Hydrogen in a hard sphere with a cubic field

In atomic units and without spin, H = ½p² − 1/r + 0.003(x⁴ + y⁴ + z⁴ − 3x²y² − 3y²z² − 3z²x²) in the continuum ball r < 4, with ψ = 0 at its wall. Enclose E, the lowest level with L_z ≡ 2 mod 4, odd parity in y and odd parity in z. Levels are counted within that sector.

Bounds are rounded outwards (lower ones and floors down, upper ones up). Gaps come from the printed numbers.

Split off U = 0.003(x⁴ + y⁴ + z⁴ − 3x²y² − 3y²z² − 3z²x²), which is at least −0.512 in the ball. The rest separates, and local energies bound its first levels:
level | orbital (m) | at least | with U = −0.512
1 | 4f (2) | 1.1430 | 0.6310
2 | 6h (2) | 2.3869 | 1.8749
3 | 5f (2) | 2.9223 | 2.4103

Try f = r³(4 − r)Y(3, 2), where Y(ℓ, m) are normalized spherical harmonics with Condon–Shortley signs, taken real and going as sin mφ.
  (x⁴ + y⁴ + z⁴ − 3x²y² − 3y²z² − 3z²x²)Y(3, 2) = r⁴[−(4/11)Y(3, 2) + (5√858/858)Y(7, 6) + (5√6/66)Y(7, 2)], and ⟨r⁴⟩ = 8448/91.
With ⟨½p²⟩ = 55/32 and ⟨1/r⟩ = 11/32, E ≤ 55/32 − 0.34375 − 0.10127 ≤ 1.2738, and the variance is 1.455. Temple's bound E ≥ ⟨H⟩ − variance/(ρ − ⟨H⟩) needs a floor ρ under level 2 but above ⟨H⟩, and 1.8749 is one.

To raise it, replace U by sU − 0.512(1 − s), so that every level rises with s. A floor ρ for one level then stays valid at larger s. There, each negative root of (H − ρ)v = μ(H − ρ)²v in a basis gives a floor ρ + 1/μ for one of the levels below (Lehmann). With 100 polynomials, and each s chosen beforehand from their Ritz values:
s | floor used | new floors, from level 1 | seconds, given the matrices
1 | 2.4103 for level 3 | 1.0703, 2.3453 | 0.004
With ρ = 2.3453 as the floor for level 2, the single function f gives about 1.27373 − 1.455/1.072, so E ≥ −0.1. Two orthogonal functions, each normalized, do better:
function | row of H | row of H² | coefficient
r³(4 − r)Y(3, 2) | 1.27373, 0.72792 | 3.07739, 7.38698 | 20
r³(4 − r)(r − 3)Y(3, 2) | 0.72792, 3.70131 | 7.38698, 29.64501 | −5
That mixture has ⟨H⟩ ≈ 456.44075/425 ≈ 1.073978, ⟨H²⟩ ≈ 494.68525/425 ≈ 1.163965 and variance 0.01054, so 1.0656 ≤ E ≤ 1.0740.

Lehmann's lower bound is Temple's for the best mixture. Here it and Ritz's upper bound use polynomials in r, x, y and z that vanish at the wall, and Δ ≈ 1.27 is the distance to level 2.
degree | functions | Lehmann from 1.8749 | Lehmann from 2.3453 | Ritz | gap/Δ | seconds, given the matrices
4 | 1 | −1.2 | −0.1 | 1.3 | 1.1 | 0.003
5 | 2 | 1.061 | 1.0657 | 1.0722 | 0.0051 | 0.003
6 | 4 | 1.0647 | 1.0675 | 1.0719 | 0.0035 | 0.003
7 | 6 | 1.0669 | 1.0686 | 1.0716 | 0.0024 | 0.003
8 | 10 | 1.0678 | 1.0690 | 1.0707 | 0.0013 | 0.003
10 | 20 | 1.070307 | 1.0703116 | 1.0703182 | 5.2e-6 | 0.003
12 | 35 | 1.0703145 | 1.0703156 | 1.0703174 | 1.4e-6 | 0.004
14 | 56 | 1.0703172146 | 1.0703172161 | 1.0703172188 | 2.1e-9 | 0.005

The best function has ⟨x⁴ + y⁴ + z⁴ − 3x²y² − 3y²z² − 3z²x²⟩ ≈ −25.1 (f has −33.8), and its largest weights are 0.99955 on Y(3, 2), 2.4e-4 on Y(7, 2), 2.0e-4 on Y(7, 6) and 1.3e-7 on Y(9, 6) (uncertified).

Scaling the applied field:
factor | steps in s | level 2's floor before | after | lower | upper
0.1 | 0 | 2.3357 | 2.3357 | 1.136001 | 1.136002
0.3 | 1 | 2.2333 | 2.3751 | 1.121738 | 1.121739
0.7 | 1 | 2.0285 | 2.3584 | 1.092642 | 1.092644
1 | 1 | 1.8749 | 2.3453 | 1.070317 | 1.070318
1.3 | 1 | 1.7213 | 2.2407 | 1.047551 | 1.047552